Lowest level of a quantum-well structure with 150 meV barriers

In this cross-section the outer rectangles reach to infinity. The inner columns are 5, 6 and 4 nm wide, and the inner rows, from the top, 3 and 4 nm high.

  1   [2]   3    4    5
 [6]  [7]   8   [9]  10
 11  [12] [13] [14]  15
 16  [17]  18   19   20

Brackets mark the well material, with V = 0 and effective mass m = 0.067. Elsewhere V = 150 meV and m = 0.084. Bound the lowest level E of −∇·c∇ + V in the plane, where c = (38.1/m) meV·nm², and its binding energy below the continuum of the quantum wells. Then bound the probabilities of some well-occupied rectangles.

Bounds, including those on the binding energy and probabilities, are rounded outwards (lower ones down, upper ones up). Gaps, binding energies and the probabilities' ranges come from the printed bounds.

In meV and nm, c = 568.7 in the well and 453.6 outside. Motion along any one column or row costs at least that line's one-dimensional lowest level ε.

line | well widths | ε ≥
column 1, 6, 11, 16 | 3 nm | 93.3
column 2, 7, 12, 17 | unbounded | 0
column 3, 8, 13, 18 | 4 nm | 75.2
column 4, 9, 14, 19 | 7 nm | 42.5
column 5, 10, 15, 20 | no well | 150
row 1, 2, 3, 4, 5 | 5 nm | 61.3
row 6, 7, 8, 9, 10 | unbounded and 4 nm | 0
row 11, 12, 13, 14, 15 | 15 nm | 14.9
row 16, 17, 18, 19, 20 | 5 nm | 61.3

The outermost lines put the continuum's edge between 61.3288 and 61.3289. With ε as the potential along the other axis, and the smaller c throughout, the adiabatic bound is E ≥ 42.7 by columns and 33.1 by rows. Hard walls around a 5 nm strip give E ≤ 568.7×π²/25 ≤ 224.6, too high to show binding.

Hersch's method gives each shared border its own number p, and adds p∫ψ² over that border to the energy on one side and −p∫ψ² on the other, which changes nothing in total. Each rectangle then separates into intervals with these Robin coefficients at their ends (c∂ψ/∂n + pψ = 0), and E is at least the lowest rectangle's level. The table gives each interval's two coefficients and its ground state, with rounded constants and coordinates measured within the rectangle, and adds up the exact levels, each rounded down.

rectangle | x ends: ground state | y ends: ground state | level ≥
1 | (open, −174): exp(0.384x) | (−118, open): exp(−0.260y) | 150 − 66.8 − 30.7 = 52.5
2 | (174, 200): cos(0.319x − 0.76) | (−58, open): exp(−0.102y) | 58.0 − 6.0 = 52.0
3 | (−200, 24): cosh(0.444(6−x) + 0.12) | (−56, open): exp(−0.123y) | 150 − 89.6 − 7.0 = 53.4
4 | (−24, 140): sin(0.187(4−x) + 0.55) | (−226, open): exp(−0.498y) | 150 + 15.9 − 112.7 = 53.2
5 | (−140, open): exp(−0.309x) | (−156, open): exp(−0.344y) | 150 − 43.3 − 53.7 = 53.0
6 | (open, −104): exp(0.183x) | (120, 118): cos(0.355y − 0.54) | −19.1 + 71.6 = 52.5
7 | (104, 134): cos(0.266x − 0.60) | (−14, 58): cos(0.147y + 0.17) | 40.1 + 12.2 = 52.3
8 | (−134, −14): cosh(0.313(6−x) − 0.099) | (−138, 56): cosh(0.343(3−y) + 0.38) | 150 − 44.4 − 53.5 = 52.1
9 | (14, 240): sin(0.272(4−x) + 0.57) | (−86, 226): sin(0.133(3−y) + 0.32) | 42.1 + 9.9 = 52.0
10 | (−240, open): exp(−0.529x) | (−18, 156): cos(0.258y + 0.15) | 150 − 127.0 + 30.2 = 53.2
11 | (open, −162): exp(0.357x) | (32, −120): cosh(0.297y + 0.24) | 150 − 57.9 − 40.0 = 52.1
12 | (162, 66): cos(0.254x − 0.84) | (54, 14): cos(0.166y − 0.52) | 36.7 + 15.7 = 52.4
13 | (−66, 104): sinh(0.0945(6−x) + 0.57) | (128, 138): cos(0.317y − 0.62) | −5.1 + 57.2 = 52.1
14 | (−104, 238): sinh(0.116(4−x) + 0.28) | (218, 86): cos(0.325y − 0.87) | −7.7 + 60.2 = 52.5
15 | (−238, open): exp(−0.525x) | (126, 18): cos(0.249y − 0.84) | 150 − 124.9 + 28.1 = 53.2
16 | (open, −208): exp(0.459x) | (open, −32): exp(0.0706y) | 150 − 95.4 − 2.3 = 52.3
17 | (208, 164): cos(0.318x − 0.85) | (open, −54): exp(0.0950y) | 57.5 − 5.2 = 52.3
18 | (−164, 52): cosh(0.366(6−x) + 0.32) | (open, −128): exp(0.282y) | 150 − 60.9 − 36.2 = 52.9
19 | (−52, 168): sin(0.126(4−x) + 0.33) | (open, −218): exp(0.481y) | 150 + 7.2 − 104.8 = 52.4
20 | (−168, open): exp(−0.370x) | (open, −126): exp(0.278y) | 150 − 62.3 − 35.1 = 52.6

Hence E ≥ 52.0, set by rectangles 2 and 9. Subdividing tightens this. Each row below uses the optimal p on its grid for the lower bound, and Rayleigh–Ritz with piecewise biquadratic functions for the upper one. Those end in exponential tails.

parts per inner side | per open side | numbers p | lower | upper | gap/binding | time
1 | 1 | 31 | 52.41 | 56.32 | 52% | 8 ms
2 | 2 | 142 | 53.48 | 54.19 | 9.5% | 20 ms
4 | 4 | 604 | 53.73 | 53.84 | 1.5% | 60 ms
8 | 8 | 2488 | 53.799 | 53.827 | 0.37% | 0.2 s
16 | 17 | 10676 | 53.8187 | 53.8253 | 0.088% | 1.6 s

It binds by 7.5035 to 7.5102 meV (the table divides by the first), where the adiabatic bound allows 18.7 and the certificate 9.4.

Add a potential ±v where the ground state has probability P. As a trial state it gives E(±v) ≤ E ± vP, so with E ≤ 53.8253, Hersch's lower bounds on E(+v) and E(−v) confine P.

place | v | E(+v) ≥ | E(−v) ≥ | proved range of P | best trial state
12 | 2 | 54.1781 | 53.4116 | 17.6% to 20.7% | 19.2%
17 | 1 | 53.9745 | 53.6157 | 14.9% to 21.0% | 17.9%
2 | 2 | 54.1079 | 53.4541 | 14.1% to 18.6% | 16.3%
7 | 5 | 54.4424 | 53.1175 | 12.3% to 14.2% | 13.2%
the barrier | 5 | 54.6669 | 52.9094 | 16.8% to 18.4% | 17.6%